Casimir bounds for a Heisenberg magnet in a field on an infinite chain of linked squares

Site i has spin sᵢ and spin vector Sᵢ (ħ = 1). H is the sum of h over all shifts of the site numbers by multiples of 4. Enclose the ground-state energy per cell, e₀, for
  (a) h = 3S₁·S₂ + 3S₁·S₃ − S₂·S₄ − S₃·S₄ + 3S₄·S₅ − 5(S₁ᶻ + S₂ᶻ + S₃ᶻ + S₄ᶻ), with all spins 3/2
  (b) h = 2S₁·S₂ + 2S₁·S₃ + 3S₂·S₄ + 3S₃·S₄ + 3S₄·S₅ − 6(S₁ᶻ + S₂ᶻ + S₃ᶻ + S₄ᶻ), with all spins 1/2

Bounds are rounded outwards (lower ones down, upper ones up). Percentages come from the rounded numbers as printed.

(a) Giving each term its own lowest eigenvalue, e₀ ≥ −273/4. Larger blocks can do better, and the addition of angular momenta solves some of them. Translates of a term count as the same term.

If the spins of two groups of sites add up to p ≥ q, the scalar product of their spin vectors is at least −q(p + 1). Two groups of sites whose spins add up to p and q have, at total spin S, a scalar product of at least [S(S+1) − p(p+1) − q(q+1)]/2. When a block's field μ equals one of its allowed values of S, S(S+1)/2 − μS is least there. Allowing single bonds to take shares of the field, write h as the sum of the left sides in
  2(−S₂·S₄) ≥ −9/2
  (5/3)(−S₃·S₄) ≥ −15/4
  3S₅·S₄ ≥ −3·(3/2)·(5/2) = −45/4
  S₁·S₂ ≥ −(3/2)·(5/2) = −15/4
  2[S₁·S₂ − (S₁ + S₂)ᶻ] ≥ 2[(2 − 2·(15/4))/2 − 1] = −15/2
  3[S₁·S₃ − (S₁ + S₃)ᶻ] ≥ 3[(2 − 2·(15/4))/2 − 1] = −45/4
  S₂·S₄ − 3(S₂ + S₄)ᶻ ≥ (12 − 2·(15/4))/2 − 9 = −27/4
  (2/3)[S₃·S₄ − 3(S₃ + S₄)ᶻ] ≥ (2/3)[(12 − 2·(15/4))/2 − 9] = −9/2
The shared terms add up: −2 + 1 = −1 for S₂·S₄; −5/3 + 2/3 = −1 for S₃·S₄; 1 + 2 = 3 for S₁·S₂; −2 − 3 = −5 for S₁ᶻ; −2 − 1·3 = −5 for S₂ᶻ; −3 − (2/3)·3 = −5 for S₃ᶻ; −1·3 − (2/3)·3 = −5 for S₄ᶻ. So e₀ ≥ −213/4 = −53.25.

Allowing stars (a site with some of its neighbours), write h as the sum of the left sides in
  −S₂·S₄ ≥ −9/4
  −S₃·S₄ ≥ −9/4
  (7/4)S₅·(S₄ + S₆ + S₇) ≥ −(7/4)·(3/2)·(11/2) = −231/16
  (5/4)[S₅·(S₄ + S₆ + S₇) − 4(S₄ + S₅ + S₆ + S₇)ᶻ] ≥ (5/4)[(20 − 15/4 − 99/4)/2 − 16] = −405/16
Here 7/4 + 5/4 = 3 for S₄·S₅, S₁·S₂, S₁·S₃; −(5/4)·4 = −5 for S₁ᶻ, S₄ᶻ, S₂ᶻ, S₃ᶻ. So e₀ ≥ −177/4 = −44.25. Allowing bipartite blocks (two groups with every bond between them) gains nothing.

For an upper bound, take the state, repeated every four sites, with
  S₅ and S₄ + S₆ + S₇ (spin 9/2) coupled to spin 3 up, with scalar product −33/4 and ⟨S₄ᶻ⟩ = ⟨S₆ᶻ⟩ = ⟨S₇ᶻ⟩ = 11/8, ⟨S₅ᶻ⟩ = −9/8
In a group of sites at its largest spin p, Sᵢ acts as sᵢ/p times the group's spin, and an inner bond gives sᵢsⱼ. The moments follow from a rule: if spins p and q are coupled to total spin S with Sᶻ = S, the first has the mean z component [S(S+1) + p(p+1) − q(q+1)]/(2S + 2). A bond between separate factors of the state gives ⟨Sᵢᶻ⟩⟨Sⱼᶻ⟩. This gives ⟨h⟩ = 3·(−11/4) + 3·(−11/4) − (11/8)·(11/8) − (11/8)·(11/8) + 3·(−11/4) − 5·3 = −1393/32 ≤ −43.5312.

Hence −44.25 ≤ e₀ ≤ −43.5312, a gap of 1.7% of the trial energy's depth below the spectrum's mean (at 0).

(b) Term by term, e₀ ≥ −87/4.

Allowing single bonds to take shares of the field, write h as the sum of the left sides in
  3(−S₂ᶻ) ≥ −3/2
  −S₃ᶻ ≥ −1/2
  S₅·S₄ ≥ −(1/2)·(3/2) = −3/4
  2[S₅·S₄ − (S₄ + S₅)ᶻ] ≥ 2[(2 − 2·(3/4))/2 − 1] = −3/2
  2[S₁·S₂ − (S₁ + S₂)ᶻ] ≥ −3/2
  2[S₁·S₃ − (S₁ + S₃)ᶻ] ≥ −3/2
  2S₂·S₄ ≥ −2·(1/2)·(3/2) = −3/2
  S₂·S₄ − (S₂ + S₄)ᶻ ≥ (2 − 2·(3/4))/2 − 1 = −3/4
  3[S₃·S₄ − (S₃ + S₄)ᶻ] ≥ 3[(2 − 2·(3/4))/2 − 1] = −9/4
Here −3 − 2 − 1 = −6 for S₂ᶻ; −1 − 2 − 3 = −6 for S₃ᶻ; 1 + 2 = 3 for S₄·S₅; −2 − 2 − 2 = −6 for S₁ᶻ; −2 − 1 − 3 = −6 for S₄ᶻ; 2 + 1 = 3 for S₂·S₄. So e₀ ≥ −47/4 = −11.75.

Allowing stars, write h as the sum of the left sides in
  (12/5)[S₅·S₄ − (S₄ + S₅)ᶻ] ≥ (12/5)[(2 − 2·(3/4))/2 − 1] = −9/5
  (6/5)[S₁·S₂ − (S₁ + S₂)ᶻ] ≥ (6/5)[(2 − 2·(3/4))/2 − 1] = −9/10
  (6/5)[S₁·S₃ − (S₁ + S₃)ᶻ] ≥ −9/10
  (4/5)[S₁·(S₂ + S₃) − (3/2)(S₁ + S₂ + S₃)ᶻ] ≥ (4/5)[(15/4 − 3/4 − 2)/2 − 9/4] = −7/5
  (12/5)[S₄·(S₂ + S₃) − (3/2)(S₂ + S₃ + S₄)ᶻ] ≥ (12/5)[(15/4 − 3/4 − 2)/2 − 9/4] = −21/5
  (3/5)S₄·(S₂ + S₃ + S₅) ≥ −(3/5)·(1/2)·(5/2) = −3/4
Here 12/5 + 3/5 = 3 for S₄·S₅, S₂·S₄, S₃·S₄; −12/5 − 6/5 − 6/5 − (4/5)·(3/2) = −6 for S₁ᶻ; −12/5 − (12/5)·(3/2) = −6 for S₄ᶻ; 6/5 + 4/5 = 2 for S₁·S₂, S₁·S₃; −6/5 − (4/5)·(3/2) − (12/5)·(3/2) = −6 for S₂ᶻ, S₃ᶻ. So e₀ ≥ −9.95. Allowing bipartite blocks gains nothing.

For an upper bound, take the state, repeated every four sites, with
  S₄ and S₂ + S₃ + S₅ (spin 3/2) coupled to spin 1 up, with scalar product −5/4 and ⟨S₂ᶻ⟩ = ⟨S₃ᶻ⟩ = ⟨S₅ᶻ⟩ = 5/12, ⟨S₄ᶻ⟩ = −1/4
This gives ⟨h⟩ = 2·(5/12)·(5/12) + 2·(5/12)·(5/12) + 3·(−5/12) + 3·(−5/12) + 3·(−5/12) − 6 = −163/18 ≤ −9.0555.

Hence −9.95 ≤ e₀ ≤ −9.0555, a gap of 9.9% of the trial energy's depth below the spectrum's mean (at 0). A ring of 12 sites gives −9.229 (uncertified).